Frustrating spins 1/2 on a ring of 4 linked triangles

All 12 sites have spin s = 1/2. H = Σ J Sᵢ·Sⱼ over 16 bonds:
J = 2 on 1–2, 1–3, 4–5, 4–6, 7–8, 7–9, 10–11, 10–12
J = 1 on 1–12, 3–4, 6–7, 9–10
J = x on 2–3, 5–6, 8–9, 11–12
As x rises from 0, bound the first point x* at which the ground state's total spin changes.

Bounds are rounded outwards (lower ones down, upper ones up), and the intercepts and slopes of the states' lines are rounded up. Percentages come from the printed bounds.

Write H = A + xB. For x ≤ 0, Lieb–Mattis applies to the sublattices {1,4,7,10} and {2,3,5,6,8,9,11,12}, of spins 4×1/2 = 2 and 8×1/2 = 4, so S = 2. Let E be the lowest energy with S = 2, and F that of the other 6 sectors. Certified diagonalization (<0.1 s) gives, at x = 0:
S | multiplets | energy ≥ | slope ⟨B⟩ ≤
0 | 132 | −8.155 | 0.977
1 | 297 | −8.199 | 0.973
2 | 275 | −8.490 | 0.982
3 | 154 | −5.635 | 0.954
4 | 54 | −2.435 | 0.951
5 | 11 | 1.177 | 0.973
The one sector left out has energy ≥ 4.999.

Split B into solvable pieces:
  S₂·S₃ ≥ −(1/2)×(1/2 + 1) = −0.75; likewise S₅·S₆, S₈·S₉ and S₁₁·S₁₂
So B ≥ −4×0.75 = −3. By Weyl, F ≥ −8.199 − 3x while E's state at x = 0 gives E ≤ −8.489 + 0.982x, so x* ≥ 0.29/3.982 ≥ 0.0728.

E and F are concave, so they lie above their chords and below their states' lines ⟨A⟩ + x⟨B⟩. The spin holds while one of E's lines is under F's chords, and has changed once one of F's lines is under E's chords. A coarse scan first finds the spin changed at x = 1.5, so start there.
x = 1.5: E ≥ −7.036 with line −8.455 + 0.947x, and F ≥ −7.058 (S = 0) with line −5.282 − 1.183x.
  −8.455 + 0.947x minus F's chord is −0.256 at 0 and 0.0235 at 1.5, so x* ≥ 1.5×0.256/0.2795 ≥ 1.37.
  −5.282 − 1.183x minus E's chord is 3.208 at 0 and −0.0205 at 1.5, so x* ≤ 1.5×3.208/3.2285 ≤ 1.50.
x = 1.4: E ≥ −7.131 with line −8.463 + 0.953x, and F ≥ −7.052 (S = 1) with line −7.241 + 0.136x.
  [0, 1.4] is safe: at worst, at 1.4, −7.129 < −7.052.
  −8.455 + 0.947x minus F's chord is −0.0772 at 1.4 and 0.0235 at 1.5, so x* ≥ 1.4 + 0.1×0.0772/0.1007 ≥ 1.476.
  −5.282 − 1.183x minus E's chord is 0.1928 at 1.4 and −0.0205 at 1.5, so x* ≤ 1.4 + 0.1×0.1928/0.2133 ≤ 1.491.
x = 1.48: E ≥ −7.0545 with line −8.4569 + 0.9476x, and F ≥ −7.0469 (S = 1) with line −7.0219 − 0.0168x.
  [1.4, 1.48] is safe: at worst, at 1.48, −7.054 < −7.047.
  −8.4569 + 0.9476x minus F's chord is −0.007552 at 1.48 and 0.0225 at 1.5, so x* ≥ 1.48 + 0.02×0.007552/0.030052 ≥ 1.4850.
  −7.0219 − 0.0168x minus E's chord is 0.007736 at 1.48 and −0.0111 at 1.5, so x* ≤ 1.48 + 0.02×0.007736/0.018836 ≤ 1.4883.

So 1.4850 ≤ x* ≤ 1.4883. The width is 0.22% of the lower end, and Weyl's bound reached 4.9% of that end. Classical spins start to cant near 1.00. Further diagonalization finds a ground state with S = 0 at x = 1.5, 2, 3, 5 and 10.